Moment hierarchy for the mixed-spin (5/2, 1/2) Heisenberg model on the Lieb lattice

Spins 5/2 (A sites) and 1/2 (B sites) sit on the infinite Lieb lattice (a square lattice with an extra site on every bond). Its 2D cell has three sites (A, B1, B2), and B1(0,1) is B1 shifted by (0,1) cells. Each cell's four bonds are equivalent, with J = 1: A–B1, A–B1(0,1), A–B2, A–B2(1,0).
H = Σ J Sᵢ·Sⱼ counts each bond once, with ħ = 1. Bound the ground-state energy per site, e.

Bounds and proved ranges are rounded outwards (lower ends down, upper ends up). Gaps and percentages come from the printed numbers.

Let c be the mean of ⟨S·S⟩ over the bonds. Then e = (4/3)c. Squares give a first bound. Their four-spin terms cancel by S×S = iS, and an unbonded pair is given its extreme S·S.
Let S be B1's spin, and L the sum over A, A(0,−1). For U = −6S − 0.5 L + iS×L and V = 3 + S·L,
  0 ≤ U†·U + V² = 36 + 22S·L + L².
On average S·L = 2c and L² ≤ 30, so 44c ≥ −66.
Multiplying by 1/33 gives e ≥ −2.0000.

Any state bounds e from above. These repeat a unit along the given cell vectors, perhaps with commuting or disjoint gates on top, so that interval arithmetic can evaluate them on the infinite lattice.
optimized unit | repeated by | e ≤
three unentangled spins | (1,0) (0,1) | −1.6666
three spins with 4 commuting gates exp(−iθSᶻSᶻ), one a bond, in local axes | (1,0) (0,1) | −1.9212
one 10-site and one 8-site cluster | (2,0) (1,−3) | −1.8551
one 10-site and one 8-site cluster joined by five 3-site and one 2-site gate | (2,0) (0,3) | −1.9535

The matrix ⟨P†Q⟩ over any list of operators is positive semidefinite in every state. A ground state averaged over symmetries keeps its energy, so entries can be equated under translations and 8 point operations, and many vanish or coincide by spin symmetries and time reversal. Optimizing over the remaining entries, or moments, is a semidefinite program, whose dual certificate is verified in interval arithmetic. Lists are centred on A and B1, with 1 included, and reach is the sum of an operator's sites' distances from the centre, in bonds. For example, with A, B1, B2 as sites 0 to 2, the matrix's real part, summed over components, includes
P \ Q | S₀ | S₁ | S₂ | iS₀×S₁ | iS₀×S₂
S₀ | 35/4 | c | c | −c | −c
S₁ | c | 3/4 | ⟨S₁·S₂⟩ | c | 0
S₂ | c | ⟨S₁·S₂⟩ | 3/4 | 0 | c
iS₀×S₁ | −c | c | 0 | 35/8 − (1/2)c | (35/4)⟨S₁·S₂⟩ − Re⟨(S₀·S₁)(S₀·S₂)⟩
iS₀×S₂ | −c | 0 | c | (35/4)⟨S₁·S₂⟩ − Re⟨(S₀·S₁)(S₀·S₂)⟩ | 35/8 − (1/2)c

rung | operators added (how many at each centre) | moments | e ≥ | relative gap to −1.9535 | seconds
1 | Sᵢ to reach 1 (5+3) | 4 | −3.4157 | 75% | <0.1
2 | Sᵢ to reach 8 (105+111) | 123 | −3.4157 | 75% | 0.2
3 | Sᵢ·Sⱼ on bonds to reach 9 (52+46) | 190 | −2.1458 | 9.8% | 0.3
4 | Sᵢ×Sⱼ on bonds to reach 11 (72+72) | 378 | −2.0224 | 3.5% | 0.9
5 | rank-2 SᵢSⱼ on bonds to reach 9 (52+46) | 378 | −2.0224 | 3.5% | 0.8
6 | products of spins two steps apart to reach 4 (66+57) | 823 | −1.9708 | 0.89% | 2
7 | three-spin products to reach 5 (40+52) | 1351 | −1.9634 | 0.51% | 3
8 | Sᵢ·Sⱼ on bonds to reach 15 (128+128); Sᵢ×Sⱼ on bonds to reach 15 (128+128); rank-2 SᵢSⱼ on bonds to reach 15 (128+128); products of spins two steps apart to reach 10 (366+333); three-spin products to reach 10 (200+156) | 4211 | −1.9625 | 0.46% | 100
Rank 2 is the symmetric traceless part of the tensor product, and pairs two steps apart get all three products. Three-spin products live on connected triples, as Sᵢ(Sⱼ·Sₖ) and Sᵢ·(Sⱼ×Sₖ). The levels of a two-arm star require 2c ≥ −3, but rungs 1, 2, 3, 4 and 5 have −5.124, −5.124, −3.219, −3.034 and −3.034. Rung 6 has −2.956.

Starting from rung 7's −1.9634, each group of operators is either dropped or extended by one shell, and the extensions' gains were used to choose rung 8:
operators | e ≥ if dropped | next reach (how many) | moments | e ≥ if extended
Sᵢ | −1.9748 | not run | – | –
Sᵢ·Sⱼ on bonds | −1.9639 | 11 (72+72) | 1411 | −1.9634
Sᵢ×Sⱼ on bonds | −1.9833 | 13 (100+94) | 1488 | −1.9633
rank-2 SᵢSⱼ on bonds | −1.9634 | 11 (72+72) | 1411 | −1.9634
products of spins two steps apart | −1.9668 | 6 (150+117) | 1632 | −1.9627
three-spin products | −1.9708 | 6 (88+76) | 1731 | −1.9627
Dropping Sᵢ×Sⱼ on bonds costs most, 0.0199 or 201% of that rung's gap. Adding Sᵢ·Sⱼ on bonds gained 1.2699 at first, but only 0.0005 of that is lost by dropping them now.

Rung 8 raises the −2.0000 worked out above to −1.9625, with a separate certificate that isn't printed. So −1.9625 ≤ e ≤ −1.9535, which is 0.2869 to 0.2959 below the unentangled state's −1.6666. Quantum Monte Carlo on 972 sites at temperature 1/20 gives an uncertified −1.9558 ± 0.0002, 74% of the way from the lower bound to the upper. Minimizing and maximizing a mean under rung 7 and e ≤ −1.9535 bounds it too.
symmetry-averaged mean | rung 8, uncertified | proved range
S·S on A–A(1,0) (2 steps) | 5.773 | 5.543 to 5.965
S·S on A–B1(1,0) (3 steps) | −1.028 | −1.134 to −0.902
S·S on A–B1(0,−1) (3 steps) | −1.025 | −1.152 to −0.877
S·S on A–A(1,1) (4 steps) | 5.648 | 4.978 to 5.936
S·S on A–A(2,0) (4 steps) | 5.626 | 4.757 to 5.961